Frustrating spins 1/2 and 5/2 on a triangulated polyhedron with 7 vertices

Sites 1, 3, 5, 6, 7 have spin s = 1/2; sites 2, 4 have spin s = 5/2. H = Σ J Sᵢ·Sⱼ over 15 bonds:
J = 4 on 1–2, 4–5
J = 1 on 2–6, 2–7, 3–6, 3–7, 4–6, 4–7
J = x on 1–6, 1–7, 2–3, 3–4, 5–6, 5–7, 6–7
As x rises from 0, bound the first point x* at which the ground state's total spin changes.

Bounds are rounded outwards (lower ones down, upper ones up), and the intercepts and slopes of the states' lines are rounded up. Percentages come from the printed bounds.

Write H = A + xB. For x ≤ 0, Lieb–Mattis applies to the sublattices {1,5,6,7} and {2,3,4}, of spins 4×1/2 = 2 and 2×5/2 + 1/2 = 11/2, so S = 7/2. Let E be the lowest energy with S = 7/2, and F that of the other 7 sectors. Certified diagonalization (<0.1 s) gives, at x = 0:
S | multiplets | energy ≥ | slope ⟨B⟩ ≤
1/2 | 20 | −17.040 | −0.958
3/2 | 30 | −18.194 | −1.389
5/2 | 32 | −19.348 | −1.819
7/2 | 31 | −20.332 | 3.452
9/2 | 26 | −15.271 | 2.970
11/2 | 16 | −9.006 | 2.251
13/2 | 6 | 3.171 | 3.132
The one sector left out has energy ≥ 15.499.

Split B into solvable pieces, with S(…) summing spins:
  0.5 S(1,5)·S(6,7) ≥ −0.5×1×(1 + 1) = −1
  0.25 S(1,6,7)² ≥ 0.25×(1/2)×(3/2) = 0.1875; likewise S(5,6,7)²
  S₃·S(2,4) ≥ −(1/2)×(5 + 1) = −3
Pairs in several pieces get their full J: 2×0.5 = 1 on 1–6, 6–7 (and pairs equivalent by symmetry). Subtract the squares' s(s+1) terms, 1.5×0.75 = 1.125. So B ≥ −1 + 2×0.1875 − 3 − 1.125 = −4.75. By Weyl, F ≥ −19.348 − 4.75x while E's state at x = 0 gives E ≤ −20.331 + 3.452x, so x* ≥ 0.983/8.202 ≥ 0.119.

E and F are concave, so they lie above their chords and below their states' lines ⟨A⟩ + x⟨B⟩. The spin holds while one of E's lines is under F's chords, and has changed once one of F's lines is under E's chords. A coarse scan first finds the spin changed at x = 0.5, so start there.
x = 0.5: E ≥ −18.627 with line −20.306 + 3.362x, and F ≥ −20.258 (S = 5/2) with line −19.346 − 1.823x.
  −20.331 + 3.452x minus F's chord is −0.983 at 0 and 1.653 at 0.5, so x* ≥ 0.5×0.983/2.636 ≥ 0.1864.
  S = 5/2's line from x = 0, −19.347 − 1.819x, minus E's chord is 0.985 at 0 and −1.6295 at 0.5, so x* ≤ 0.5×0.985/2.6145 ≤ 0.1884.
x = 0.187: E ≥ −19.6889 with line −20.3291 + 3.4242x, and F ≥ −19.6875 (S = 5/2) with line −19.3468 − 1.821x.
  [0, 0.187] is safe: at worst, at 0.187, −19.6887 < −19.6875.
  −20.3291 + 3.4242x minus F's chord is −0.0012746 at 0.187 and 1.641 at 0.5, so x* ≥ 0.187 + 0.313×0.0012746/1.6422746 ≥ 0.1872.
  −19.3468 − 1.821x minus E's chord is 0.001573 at 0.187 and −1.6303 at 0.5, so x* ≤ 0.187 + 0.313×0.001573/1.631873 ≤ 0.1874.

So 0.1872 ≤ x* ≤ 0.1874. The width is 0.11% of the lower end, and Weyl's bound reached 64% of that end. To first order in x, S = 5/2 would cross at (−19.348 + 20.332)/(3.452 + 1.819) ≈ 0.187. Classical spins start to cant near 0.181. Further diagonalization finds a ground state with S = 5/2 at x = 0.188, 0.5, 1, 1.5 and 2; S = 7/2 at x = 3, 5 and 10.